The inverse-distance sum at O in carbonyl sulfide from energy bounds alone

Carbonyl sulfide, OCS, is linear, in the order O–C–S along z. It has O–C = 1.16 Å and C–S = 1.57 Å. Ĥ is the Coulomb Hamiltonian of 10 electrons (20 more are frozen) in 9 orbitals: 2π⁴ 9σ² 3π⁴ of Hartree–Fock (RHF) in cc-pVDZ, and the 4 virtual combinations closest to the STO-3G space. Its rounded integrals define a finite-basis problem, not the continuum one. Energies are in mEh, with totals counted from E(RHF) = −510.290 Eh. The Fock levels are 2π −657 (60% on O), 9σ −632 (73% on S), 3π −417 (78% on S), 4π 207 (60% on C), 10σ 384 (51% on S) and 11σ 1003 (53% on C). Percentages are uncertified weights of orbitals on atoms and, below, of vectors in excitations i → a of the RHF determinant (only the largest are listed).

ψ is the lowest of 1386 ¹A₁ states (in C₂v), and A is the inverse-distance sum at O, Σ1/r over the active electrons, with r measured from the O nucleus (in a₀⁻¹). Operators are projected on these states. Enclose ⟨A⟩ in ψ from the concavity of the lowest energy of Ĥ + λA, using a sharp floor under the second level and these trial states, found anew at each λ in fixed orbitals: configuration interaction truncated by excitation rank. Bounds are rounded outwards. Widths are taken from the printed bounds; other table entries, intermediate steps and diagnostics use unrounded values.

As exceptions, the worked example's bounds on ⟨A⟩, its δ, each λ* and ratios quoted in the text come from the printed numbers. The Ritz bound U is rounded up, and Temple's L down.

Shell by shell, RHF gives 4×0.8165 (2π) + 2×0.2821 (9σ) + 4×0.3389 (3π) ≈ 5.186. A's spectrum lies between A₋ = 2.62 and A₊ = 8.28. With ψ as a trial state, the lowest ¹A₁ level of Ĥ + λ(A − 5.19) obeys E₀(λ) ≤ E₀(0) + λ(⟨A⟩ − 5.19). So ⟨A⟩ is enclosed by a Ritz bound U ≥ E₀(0) and Temple's L = E − σ²/(β − E) ≤ E₀(±λ), where E and σ are a trial state's mean energy and spread. β is the second level (at λ = 0, 87% 3π → 4π) rounded down, and is proved by an untimed Cholesky factorization after lifting the lowest state. λ is in mEh per a₀⁻¹.

CISDT (280 functions) has U = −91.8. At λ = 200, L = −118.98 − 88.395²/(195 + 118.98) ≈ −143.9, so ⟨A⟩ ≥ 5.19 + (−143.9 + 91.8)/200 ≈ 4.92. At λ = −200, L = −104.87 − 80.867²/(162 + 104.87) ≈ −129.4, so ⟨A⟩ ≤ 5.19 + (−91.8 + 129.4)/200 ≈ 5.38.
λ | E | σ | β | L | ⟨A⟩
−1000 | −530.6 | 118 | −305 | −592.6 | ≤ 5.70
−500 | −200.0 | 93.1 | 47 | −235.2 | ≤ 5.48
−200 | −104.9 | 80.9 | 162 | −129.4 | ≤ 5.38
−100 | −93.3 | 79.6 | 183 | −116.3 | ≤ 5.44
−50 | −91.3 | 79.9 | 190 | −114.1 | ≤ 5.64
0 | −91.9 | 80.9 | 195 | −114.7 | –
50 | −94.9 | 82.4 | 198 | −118.2 | ≥ 4.66
100 | −100.5 | 84.3 | 199 | −124.2 | ≥ 4.86
200 | −119.0 | 88.4 | 195 | −143.9 | ≥ 4.92
500 | −233.4 | 91.6 | 131 | −256.5 | ≥ 4.86
1000 | −607.0 | 83.0 | −161 | −622.5 | ≥ 4.65

Summed over excited states, the uncertified curvature −E₀″(0) is χ = 2×0.228²/424 (75% 3π → 4π) + 2×0.437²/684 (70% 2π → 4π) + 2×0.203²/754 (79% 9σ → 10σ) + … ≈ 0.00101. If the uncertainty δ = U − L(0) = 22.9 and χ stayed constant, ±λ would give a width of 2δ/λ + χλ, which is least, 0.43, at λ* = √(45.8/0.00101) ≈ 210. Of the actual 0.46, rounding aside, about 49% comes from the errors of L, 45% from curvature and the rest from the error of U. Upper bounds E cannot replace L: doing so at λ = ±1 would claim [5.15361, 5.15461], and miss the true 5.15341.

For each trial space, trying round λ in a range set by λ*, the excitation gap and A's spread, and with the width in units of 0.0322, the distance from RHF's 5.1856 to the uncertified true 5.1534:
trial | dimension | ms each | δ | λ* | best λ tried | lower | upper | width
RHF | 1 | <0.1 | 710 | 1200 | ±200 | A₋ | A₊ | 180
CISD | 68 | 0.5 | 79 | 400 | ±500 | 4.73 | 5.63 | 28
CISDT | 280 | 6 | 23 | 210 | ±200 | 4.92 | 5.38 | 14
CISDTQ | 726 | 64 | 2.7 | 73 | ±100 | 5.08 | 5.24 | 5.0
CISDTQ5 | 1128 | 240 | 0.17 | 18 | ±20 | 5.134 | 5.173 | 1.2
CISDTQ56 | 1339 | 530 | 0.0033 | 2.6 | ±2 | 5.1507 | 5.1562 | 0.17

From CISDT to CISDTQ56, δ shrinks 7000-fold and the width 84-fold. The RHF value, 5.18564, is first excluded by CISDTQ5, and CISDTQ56 proves that correlation in this space lowers ⟨A⟩ by 0.0294 to 0.0350 a₀⁻¹. Of the uncertified shift, −0.0322, changes of occupation (chiefly 2π −0.067, 9σ −0.019, 3π −0.059, 4π +0.125 and 10σ +0.016) supply 0.0032. The other −0.0354 is off-diagonal, A_pq times the density matrix, with its largest terms from 2π–4π (4×0.276×(−0.0405) ≈ −0.045), 3π–4π (4×0.216×0.0159 ≈ 0.014) and 2π–3π (4×0.263×(−0.00762) ≈ −0.0080).

Varying C–S, with new orbitals but λ kept near its best value above, CISDTQ56 gives:
C–S | RHF value | β − U | δ | λ | lower | upper
1.40 Å | 5.313 | 329 | 0.0021 | ±2 | 5.2738 | 5.2780
1.57 Å | 5.186 | 289 | 0.0033 | ±2 | 5.1507 | 5.1562
1.80 Å | 5.082 | 252 | 0.0063 | ±5 | 5.0460 | 5.0538
2.10 Å | 5.043 | 230 | 0.025 | ±5 | 4.985 | 5.002
2.50 Å | 5.054 | 134 | 0.24 | ±10 | 4.969 | 5.027

So ⟨A⟩ falls at each step up to 2.10 Å.